One electron on the bare nuclei of C₃H₃NO₂ (SMILES CC#C[N+](=O)[O-])

The 9 nuclei of C₃H₃NO₂ are fixed by this idealized Z-matrix, in bohr and degrees:
C1
C2 C1 2.75
C3 C2 2.25 C1 180
N4 C3 2.8 C2 180
O5 N4 2.35 C3 116
O6 N4 2.35 C3 116 O5 180
H7 C1 2.05 C2 111 O5 −65
H8 C1 2.05 C2 111 H7 120
H9 C1 2.05 C2 111 H7 −120
One nonrelativistic electron in ℝ³ has H = −½Δ − Σ Zᵢ/rᵢ in atomic units. We enclose the deepest levels of this ion, C₃H₃NO₂⁴³⁺.

Bounds are rounded outwards (lower ones down, upper ones up). Percentages come from the printed numbers.

Near a nucleus Z, the other 8 attract by Φ + U₁ + U₂ + …, where the multipole Uₗ has the angular mean square (Mₗrˡ)²/(2l+1), so M₁ is the field. Its 1s level should be near e = −Z²/2 − Φ. Distances are shown rounded, but all sums use them unrounded.
N4: Φ = 6/7.8 + 6/5.05 + 6/2.8 + 2×8/2.35 + 3×1/8.75 ≈ 11.252, so e ≈ −35.752. The fields, 1.4 from O5, 1.4 from O6, 0.77 from C3, 0.24 from C2 and 4 more, combine to M₁ = 0.133; M₂ = 0.866 and M₃ = 0.497.
O5: Φ = 6/9.08 + 6/6.44 + 6/4.37 + 7/2.35 + 8/4.22 + 1/9.81 + 1/9.75 + 1/10.4 ≈ 8.138, so e ≈ −40.138. The fields, 1.3 from N4, 0.45 from O6, 0.31 from C3, 0.14 from C2 and 4 more, combine to M₁ = 2.10; M₂ = 0.660 and M₃ = 0.243.
O6: Φ = 6/9.08 + 6/6.44 + 6/4.37 + 7/2.35 + 8/4.22 + 2×1/10.2 + 1/9.57 ≈ 8.138, so e ≈ −40.138. The fields, 1.3 from N4, 0.45 from O5, 0.31 from C3, 0.14 from C2 and 4 more, combine to M₁ = 2.10; M₂ = 0.660 and M₃ = 0.243.

Cutting space into disjoint balls and their exterior, with Neumann conditions, lowers every level. For a nucleus alone in a ball of radius d, the slopes of hydrogen's regular s and p solutions at Zd give floors, in units of Z²: O (d = 0.9) has its first two levels above −0.501×64 and −0.167×64; N (d = 0.8) has its first two levels above −0.503×49 and −0.181×49; C (d = 0.7) has no level under −0.522×36; H (d = 0.6) has no level under −2.557. In C3's ball the others attract by at most Σ Z/(distance − 0.7) ≈ 6/4.3 + 6/1.55 + 7/2.1 + 2×8/3.67 + 3×1/5.35, which rounds up to 13.6. The exterior's potential is harmonic, so it is lowest on some ball's surface. For each ball, here are that attraction, the floors under its first two levels, and the floor under the potential on its surface.
ball | others | first | second | surface
C1 | 9.5 | −28.3 | – | −18.1
C2 | 12.2 | −31.0 | – | −20.8
C3 | 13.6 | −32.4 | – | −22.2
N4 | 16.0 | −40.7 | −24.9 | −24.8
O5, O6 | 11.2 | −43.3 | −21.9 | −20.1
H7 (the worst H) | 10.4 | −13.0 | – | −12.1
So at most 3 levels lie under ρ = −32.4, set by C3's first level, and the ground energy is at least −43.3, against −968 for the united atom. The balls tried give no ρ a full hartree above the 1s levels of C, so those aren't enclosed.

With that count, Temple's lower bound lies about σ²/(−32.4 − e) under the energy of a trial function with variance σ². A plain 1s has σ² ≈ M₁²/Z² + 9M₂²/2Z⁴ + 45M₃²/Z⁶. The factor 1 + Σ Uₗ(1/(lZ²) + r/((l+1)Z)), over l ≤ L, cancels those multipoles and gains about 9M₁²/4Z⁴ + 15M₂²/2Z⁶ + 525M₃²/8Z⁸.
N4: σ² ≈ 0.133²/49 + 0.866²/534 + 0.497²/2614 ≈ 0.0019, and with every remainder bounded it is at most 0.0020, costing 0.0020/3.35 = 0.00060. Polarizing gains 1.7×10⁻⁵ + 4.8×10⁻⁵ + 2.8×10⁻⁶, and leaves σ² ≤ 0.0016, 0.00012, 5.7×10⁻⁶ for L = 1, 2, 3.
O5: σ² ≈ 2.10²/64 + 0.660²/910 + 0.243²/5825 ≈ 0.069, and with every remainder bounded it is at most 0.070, costing 0.070/7.74 = 0.0090. Polarizing gains 0.0024 + 1.2×10⁻⁵ + 2.3×10⁻⁷, and leaves σ² ≤ 0.00073, 6.4×10⁻⁵, 4.8×10⁻⁵ for L = 1, 2, 3.
O6: σ² ≈ 2.10²/64 + 0.660²/910 + 0.243²/5825 ≈ 0.069, and with every remainder bounded it is at most 0.070, costing 0.070/7.74 = 0.0090. Polarizing gains 0.0024 + 1.2×10⁻⁵ + 2.3×10⁻⁷, and leaves σ² ≤ 0.00073, 6.4×10⁻⁵, 4.8×10⁻⁵ for L = 1, 2, 3.

Lehmann's method treats the 3 functions together: if (H−λ)(H−ρ) is negative on the span of m of them, m levels lie between λ and ρ. Terms between sites are bounded by Cauchy–Schwarz. This and Ritz's upper bounds take 0.3 s of interval arithmetic. The table has each level's enclosure without polarization, its widths before rounding as L grows, and the best enclosure.
level | near | L=0 | widths at L=1, 2, 3 | best | width/Φ
1 | O6 | [−40.1473, −40.1382] | 9×10⁻⁵, 7×10⁻⁶, 5×10⁻⁶ | [−40.140710, −40.140704] | 7×10⁻⁵%
2 | O5 | [−40.1473, −40.1382] | 9×10⁻⁵, 7×10⁻⁶, 5×10⁻⁶ | [−40.140686, −40.140679] | 9×10⁻⁵%
3 | N4 | [−35.75228, −35.75170] | 0.0005, 3×10⁻⁵, 2×10⁻⁶ | [−35.751777, −35.751774] | 3×10⁻⁵%

The O levels spread over at least 1.80×10⁻⁵, from O6 up to O5. To more digits O6's e is in [−40.1382585, −40.1382584], so level 1 lies between 0.00244 and 0.00246 below it. The balls' −43.3 was 7.9% too low.